Order of two Bloch levels at k = (1, 0, 0) in a base-centred monoclinic lattice with space group C2/m

A particle in the infinite continuum has H = −∇² + V, with

V = 0.8 C₁ + 0.8 C₂
C₁ = cos x cos y
C₂ = cos(x − z) cos y

The coordinates are the phases bᵢ·r of the conventional cell's reciprocal basis, so ∇² = ∂x² + 0.5∂x∂z + 1.25∂y² + 1.5∂z², with energies in units of ħ²b₁²/2m. Reciprocal vectors G = (h, j, l) have integer entries with h + j even, and |G|² = h² + 0.5hl + 1.25j² + 1.5l².

At Bloch vector k = (1, 0, 0), sector A is even under (x, y, z) → (x, −y, z), and odd under (−x, y, −z). Sector B is even under (−x, −y, −z) and (x, −y, z). Bound their lowest levels, E_A and E_B, and Δ = E_B − E_A.

Bounds are rounded outwards (lower ones down, upper ones up). Percentages, and bounds on Δ for this V, come from the printed numbers.

Term by term, V ≥ v = −(0.8×1 + 0.8×1) = −1.6.

Sector A has symmetrized waves of kinetic energy 1, 2, 2.75, …, of which eleven are needed.

function | kinetic energy t | mean square
f₁ = sin x | 1 | 1/2
f₂ = sin(x − z) | 2 | 1/2
f₃ = cos y sin z | 2.75 | 1/4
f₄ = sin(x + z) | 3 | 1/2
f₅ = sin 2x cos y | 5.25 | 1/4
f₆ = sin(2x − z) cos y | 5.75 | 1/4
f₇ = sin x cos 2y | 6 | 1/4
f₈ = sin(x − 2z) | 6 | 1/2
f₉ = sin(x − z) cos 2y | 7 | 1/4
f₁₀ = sin(x + z) cos 2y | 8 | 1/4
f₁₁ = sin(x − 2z) cos 2y | 11 | 1/4

C₁f₁ = (1/2) f₅
C₂f₁ = (1/2) f₃ + (1/2) f₆
Vf₁ = 0.4 f₃ + 0.4 f₅ + 0.4 f₆
C₁f₃ = −(1/4) f₂ + (1/4) f₄ − (1/4) f₉ + (1/4) f₁₀
C₂f₃ = (1/4) f₁ + (1/4) f₇ − (1/4) f₈ − (1/4) f₁₁
Vf₃ = 0.2 f₁ − 0.2 f₂ + 0.2 f₄ + 0.2 f₇ − 0.2 f₈ − 0.2 f₉ + 0.2 f₁₀ − 0.2 f₁₁

So f₁ has energy θ = 1, and squared couplings (after normalization) w₃ = 0.4²/2 = 0.08, w₅ = 0.4²/2 = 0.08 and w₆ = 0.4²/2 = 0.08. Orthogonal to f₁ and f₃, H ≥ t + v ≥ 2 − 1.6 = 0.4. So E = 0.362 is a lower bound if the Schur complement of H − E on f₁ and f₃ is nonnegative. Each other function lowers that by at most the product of its couplings over t + v − E, which leaves 1/2 × [[a, b], [b, c]], with
a = 0.638 − 0.08/3.288 − 0.08/3.788 ≥ 0.5925
c = 1.194 − 0.04/0.038 − 0.04/1.038 − 0.06/4.038 − 0.02/5.038 − 0.02/6.038 − 0.02/9.038 ≥ 0.0784
b = 0.2
As a > 0 and ac ≥ b², E_A ≥ 0.362. From above, f₁ + u f₃ has energy (1 + 0.4 u + 1.375 u²)/(1 + 0.5 u²), and u = −0.22 gives E_A ≤ 0.956.

Sector B starts at t = 1, 1.25, 2, …, of which eight are needed.

function | t | mean square
g₁ = cos x | 1 | 1/2
g₂ = cos y | 1.25 | 1/2
g₃ = cos(x − z) | 2 | 1/2
g₄ = cos y cos z | 2.75 | 1/4
g₅ = cos 2x cos y | 5.25 | 1/4
g₆ = cos(2x − z) cos y | 5.75 | 1/4
g₇ = cos x cos 2y | 6 | 1/4
g₈ = cos(x − z) cos 2y | 7 | 1/4

C₁g₁ = (1/2) g₂ + (1/2) g₅
C₂g₁ = (1/2) g₄ + (1/2) g₆
Vg₁ = 0.4 g₂ + 0.4 g₄ + 0.4 g₅ + 0.4 g₆
C₁g₂ = (1/2) g₁ + (1/2) g₇
C₂g₂ = (1/2) g₃ + (1/2) g₈
Vg₂ = 0.4 g₁ + 0.4 g₃ + 0.4 g₇ + 0.4 g₈

Here θ = 1, and w₂ = 0.4² = 0.16, w₄ = 0.4²/2 = 0.08, w₅ = 0.4²/2 = 0.08 and w₆ = 0.4²/2 = 0.08. Keeping g₁ and g₂, with E = 0.19 below 2 − 1.6:
a = 0.81 − 0.08/0.96 − 0.08/3.46 − 0.08/3.96 ≥ 0.683
c = 1.06 − 0.16/0.21 − 0.08/4.21 − 0.08/5.21 ≥ 0.263
b = 0.4
As a > 0 and ac ≥ b², E_B ≥ 0.19. From above, g₁ + u g₂ has energy (1 + 0.8 u + 1.25 u²)/(1 + u²), and u = −0.74 gives E_B ≤ 0.71.

So far −0.766 ≤ Δ ≤ 0.348, which leaves the order open. Now let P project on a sector's n functions of least kinetic energy, listed above or not. Ritz's upper bound ignores the rest. Schur's lower bound keeps the couplings to them, but lowers V to −1.6 among them. Aronszajn's lowers W = V + 1.6 ≥ 0 to WP(PWP)⁻¹PW, and also bounds the second level, which Temple's inequality needs.

sector | n | Ritz (upper) | Schur | Aronszajn | Temple | (upper − best lower)/splitting | time
A | 1 | 1.00 | 0.39 | 0.39 | no bound | 183% | 4 ms
A | 3 | 0.954 | 0.896 | 0.899 | 0.597 | 17% | 5 ms
A | 8 | 0.91754 | 0.91649 | 0.91653 | 0.91046 | 0.30% | 5 ms
A | 19 | 0.916767 | 0.916682 | 0.916683 | 0.915724 | 0.025% | 5 ms
A | 42 | 0.91669188 | 0.91669180 | 0.91669180 | 0.91669011 | 2.4×10⁻⁵% | 8 ms
B | 1 | 1.00 | −0.47 | −0.37 | no bound | 411% | 4 ms
B | 3 | 0.67 | 0.49 | 0.51 | 0.22 | 48% | 4 ms
B | 7 | 0.601 | 0.577 | 0.579 | 0.473 | 6.6% | 5 ms
B | 16 | 0.58452 | 0.58359 | 0.58362 | 0.57517 | 0.27% | 5 ms
B | 37 | 0.5837340 | 0.5837297 | 0.5837298 | 0.5836425 | 0.0013% | 7 ms

Hence −0.33296208 ≤ Δ ≤ −0.33295780, and B is lower. Among all the levels at this k (uncertified), E_A is band 2 and E_B is band 1.

First-order perturbation theory gives Δ = 0, missing the splitting. Second order gives 1 − 0.08/1.75 − 0.08/4.25 − 0.08/4.75 ≈ 0.91862 for A, which is provably too high, by about 0.58% of |Δ|. For B it gives 1 − 0.16/0.25 − 0.08/1.75 − 0.08/4.25 − 0.08/4.75 ≈ 0.27862, which is provably too low, by about 92% of |Δ|.

By Hellmann–Feynman, ⟨C⟩ is a level's slope in that term's amplitude. Every term has mean 0 in f₁ and g₁. The means in the converged states are uncertified, and the last column is proved.

term | mean in state A | in state B | Δ without the term
C₁ | −0.05 | −0.53 | [−0.000001, 0.000001]
C₂ | −0.16 | −0.25 | [−0.293, −0.292]